A two-dimensional donor in a lens-shaped cavity and an electric field

Hard parabolas keep an electron to r + z < 6 and r − z < 8, with H = −½∇² − 1/r − 0.05z, in effective atomic units. Enclose E, the lowest level that is odd in y, in the continuum (y, z) plane.

Bounds are rounded outwards (lower ones down, upper ones up), as are the least and greatest ratios before they are added. Gaps come from the printed numbers.

The cavity runs from z = −4 to 3, so the free atom gives E ≥ −2/9 − 0.15.

With ξ = r + z, η = r − z and ψ = y f(ξ)g(η), r(H − ε)ψ/ψ = α(ξ) + β(η) − 1, where
  αf = −ξf″ − 1.5f′ + (−0.0125ξ² − ½εξ)f,
  βg = −ηg″ − 1.5g′ + (0.0125η² − ½εη)g.
For positive f and g that vanish at the wall, min α + min β ≥ 1 proves E ≥ ε, and max α + max β ≤ 1 proves E ≤ ε, since (H − ε)ψ/ψ then has one sign (Barta). Put ξ = 6t in f and η = 8t in g, with derivatives in t from now on. When a quotient's numerator and denominator are expanded in t^j(1 − t)^(n − j), it is a weighted mean of the ratios of their coefficients.

At ε = −0.19:
  αf = −(1/6)t f″ − 0.25f′ + (0.57t − 0.45t²)f, and a finite α needs f″(1) = −(3/2)f′(1),
  f = (1 − t)(9 − 9t + 6t² − 2t³) = 9 − 18t + 15t² − 8t³ + 2t⁴,
  α = (4.5 − 2.87t − 3.18t² + 7.47t³ − 3.84t⁴ + 0.9t⁵)/(9 − 9t + 6t² − 2t³),
  with ratios 4.5/9 ≈ 0.5000, 19.63/36 ≈ 0.5453, 30.34/60 ≈ 0.5057, 25.71/52 ≈ 0.4944, 12.58/23 ≈ 0.5470, 2.98/4 ≈ 0.7450.
  βg = −0.125t g″ − 0.1875g′ + (0.76t + 0.8t²)g, and a finite β needs g″(1) = −(3/2)g′(1),
  g = (1 − t)(19 − 33t + 26t² − 10t³ + 2t⁴) = 19 − 52t + 59t² − 36t³ + 12t⁴ − 2t⁵,
  β = (9.75 − 12.685t + 10.245t² − 13.515t³ + 13.2t⁴ − 6.48t⁵ + 1.6t⁶)/(19 − 33t + 26t² − 10t³ + 2t⁴),
  with ratios 9.75/19 ≈ 0.5132, 45.815/81 ≈ 0.5656, 93.07/146 ≈ 0.6375, 95.615/144 ≈ 0.6640, 53.525/83 ≈ 0.6449, 15.43/27 ≈ 0.5715, 2.115/4 ≈ 0.5288.
Since 0.494 + 0.513 > 1, E ≥ −0.19.

At ε = −0.12:
  αf = −(1/6)t f″ − 0.25f′ + (0.36t − 0.45t²)f,
  f = (1 − t)(24 − 17t + 7t² − 2t³) = 24 − 41t + 24t² − 9t³ + 2t⁴,
  α = (10.25 − 1.11t − 10.92t² + 10.17t³ − 3.87t⁴ + 0.9t⁵)/(24 − 17t + 7t² − 2t³),
  with ratios 10.25/24 ≈ 0.4271, 50.14/103 ≈ 0.4868, 87.14/179 ≈ 0.4868, 73.25/157 ≈ 0.4666, 30.52/69 ≈ 0.4423, 5.42/12 ≈ 0.4517.
  βg = −0.125t g″ − 0.1875g′ + (0.48t + 0.8t²)g,
  g = (1 − t)(18 − 31t + 25t² − 10t³ + 2t⁴) = 18 − 49t + 56t² − 35t³ + 12t⁴ − 2t⁵,
  β = (9.1875 − 17.1725t + 19.645t² − 19.675t³ + 15.2t⁴ − 7.04t⁵ + 1.6t⁶)/(18 − 31t + 25t² − 10t³ + 2t⁴),
  with ratios 9.1875/18 ≈ 0.5104, 37.9525/77 ≈ 0.4929, 71.595/140 ≈ 0.5114, 70.93/140 ≈ 0.5066, 40.1325/82 ≈ 0.4894, 12.1775/27 ≈ 0.4510, 1.745/4 ≈ 0.4363.
Since 0.487 + 0.512 < 1, E ≤ −0.12.

Polynomials fitted to flatten α and β do better, and are checked exactly. Numerical solutions guide the fits and each ε. The ranges are taken at ε ≈ E, and gaps are relative to the free level's binding 2/9. Degrees 2 and 3 gave no enclosure.
degree | range of α | range of β | lower | upper | relative gap | seconds
4 | 0.033 | 0.062 | −0.191 | −0.116 | 0.34 | 0.2
6 | 5.7e-4 | 0.0013 | −0.1410 | −0.1398 | 0.0054 | 0.1
8 | 5.9e-6 | 7.8e-6 | −0.1404865 | −0.1404782 | 3.7e-5 | 0.2
11 | 3.8e-9 | 1.6e-8 | −0.140482388 | −0.140482375 | 5.9e-8 | 0.2
α and β approach the separation constants 0.4785 and 0.5215 (uncertified).

Varying the coefficient of z:
coefficient of z | lower | upper
0.05 | −0.17080 | −0.17079
0 | −0.15059 | −0.15058
−0.05 | −0.14049 | −0.14048
−0.1 | −0.13957 | −0.13956
E is concave in that coefficient, so at −0.05 the chords give −0.21 ≤ ⟨z⟩ ≤ −0.01.